Grand potential of free fermions on the Union Jack lattice with two types of bond at T = 1

The infinite Union Jack lattice has sites A and B in each cell (r₁,r₂). With a bare letter meaning cell 0, the bonds of type 1 are the translates of A–A(1,0), A–B, A–B(−1,0), A–B(0,−1) and A–B(−1,−1); those of type 2 are the translates of A–A(0,1). Spinless fermions hop with the one-particle matrix h, whose elements are −1 on type 1 and −2 on type 2, at zero chemical potential. With Boltzmann's constant 1, bound W = −T ln 2 − Ω, where Ω is the grand potential per site.

Bounds are rounded outwards (lower ones down, upper ones up), and the gaps between them come from the printed numbers.

Over h's eigenvalues ε, Ω = ⟨ε⟩/2 − T⟨ln 2cosh(ε/2T)⟩. So W is the mean of g(x) = ln cosh((1/2)√x) over the spectrum of x = h². As a sum of T ln(1 + x/ν²) over Matsubara frequencies ν, g has derivatives of alternating sign. The absolute entries of h map the site weights (2, 1) to (16, 8), at most 8 times as much, so x ≤ 64.

Summing the squares in a row of hᵏ gives the diagonal of h²ᵏ.
At A, h²: 2×2² + 6×1² = 14; h⁴: 14² + 4×5² + 2×4² + 4×3² + 8×2² + 6×1² = 402; h⁶: 2×56² + 2×43² + 24² + 4×23² + 4×16² + 4×12² + 4×11² + 12×8² + 4×5² + 6×4² + 6×1² = 15716.
At B, h²: 4×1² = 4; h⁴: 4² + 4×3² + 8×2² + 8×1² = 92; h⁶: 4×23² + 12² + 4×11² + 2×10² + 6×8² + 4×6² + 4×5² + 6×4² + 6×2² + 8×1² = 3700.

For k = 0, 1, …, the moments mₖ = ⟨xᵏ⟩ begin 1, 9, 247, 9708, 445335, 22231504, 1169733544, 63735540948. The means of (64 − x)xᵏ begin 55, 329, 6100, 175977, 6269936, 253082712.

A Gauss, Radau or Lobatto rule replaces the spectrum by a few weighted nodes with the same moments up to order K, fixing none, one or both ends of x's range as nodes. The others are the roots of a polynomial that is orthogonal under the weight which vanishes at those ends. The rule integrates a Hermite interpolant of g, whose remainder has one sign, so rules with a node at 0 give lower bounds and the others upper bounds.
K = 1: Lobatto gives (55/64) g(0) + (9/64) g(64), so W ≥ 0.465.
   Gauss gives g(9), so W ≤ 0.856.
K = 2: Radau gives (166/247) g(0) + (81/247) g(247/9), so W ≥ 0.633.
   Radau gives 0.94798 g(329/55) + (166/3191) g(64) ≈ 0.58097 + 0.17204, so W ≤ 0.754.
K = 3: Lobatto gives 0.58212 g(0) + 0.39034 g(6100/329) + 0.027542 g(64) ≈ 0 + 0.575 + 0.091, so W ≥ 0.666.
   Gauss, from the roots of 166x² − 7485x + 26363, gives 0.8623 g(3.851) + 0.1377 g(41.24) ≈ 0.362 + 0.347, so W ≤ 0.709.
K = 4: Radau, from the roots of 26363x² − 1610139x + 15752481, gives 0.4934 g(0) + 0.43000 g(12.234) + 0.07656 g(48.84) ≈ 0 + 0.4668 + 0.2145, so W ≥ 0.681.
   Radau, from the roots of 227259x² − 7671835x + 20686433, gives 0.80305 g(2.955) + 0.18007 g(30.80) + 0.016878 g(64) ≈ 0.266 + 0.376 + 0.056, so W ≤ 0.698.
K = 5: Lobatto, from the roots of x² − 47.8260x + 351.859, gives 0.4315 g(0) + 0.44929 g(9.0815) + 0.10722 g(38.744) + 0.011961 g(64) ≈ 0 + 0.38710 + 0.25959 + 0.03956, so W ≥ 0.6862.
   Gauss, from the roots of 1110413x³ − 87575599x² + 1554316806x − 3137567705, gives 0.74274 g(2.3106) + 0.21096 g(22.710) + 0.046295 g(53.847) ≈ 0.19658 + 0.35823 + 0.13780, so W ≤ 0.6927.

Gaps are relative to the last row's midpoint, W ≈ 0.690, and some odd K are skipped.
K | W ≥ | W ≤ | gap/W
6 | 0.6884 | 0.6910 | 0.38%
7 | 0.6890 | 0.6902 | 0.17%
8 | 0.68938 | 0.68982 | 0.064%
10 | 0.689530 | 0.689607 | 0.011%
12 | 0.689554 | 0.689568 | 0.0020%
14 | 0.6895589 | 0.6895615 | 0.00038%
16 | 0.68955986 | 0.68956034 | 7.0×10⁻⁵%
These rules and 20 exact moments took 0.1 s. The high-temperature series begins 9/8 − 247/192 + 809/240 − 504713/43008 ≈ −8.526, with growing terms. At K = 8, knowing only x ≤ 128 gives W ≤ 0.69001, and having no ceiling W ≤ 0.69015, which multiply the gap by 1.4 and 1.8.

Now reverse the hopping's sign on the A–B(−1,0) and A–B(−1,−1) bonds.
At A, h²: 2×2² + 6×1² = 14; h⁴: 14² + 2×4² + 4×3² + 8×2² + 10×1² = 306; h⁶: 2×48² + 2×27² + 4×15² + 9×8² + 14×4² + 8×3² + 6×1² = 7844.
At B, h²: 4×1² = 4; h⁴: 4² + 8×2² + 12×1² = 60; h⁶: 4×15² + 2×6² + 7×4² + 8×3² + 10×2² + 8×1² = 1204.
The moments become 1, 9, 183, 4524, 122775, 3517904, …, first differing at m₂. With the same K for both models, it takes K = 4 to prove that this lowers Ω, by W ≥ 0.720 against the old bound, W ≤ 0.698.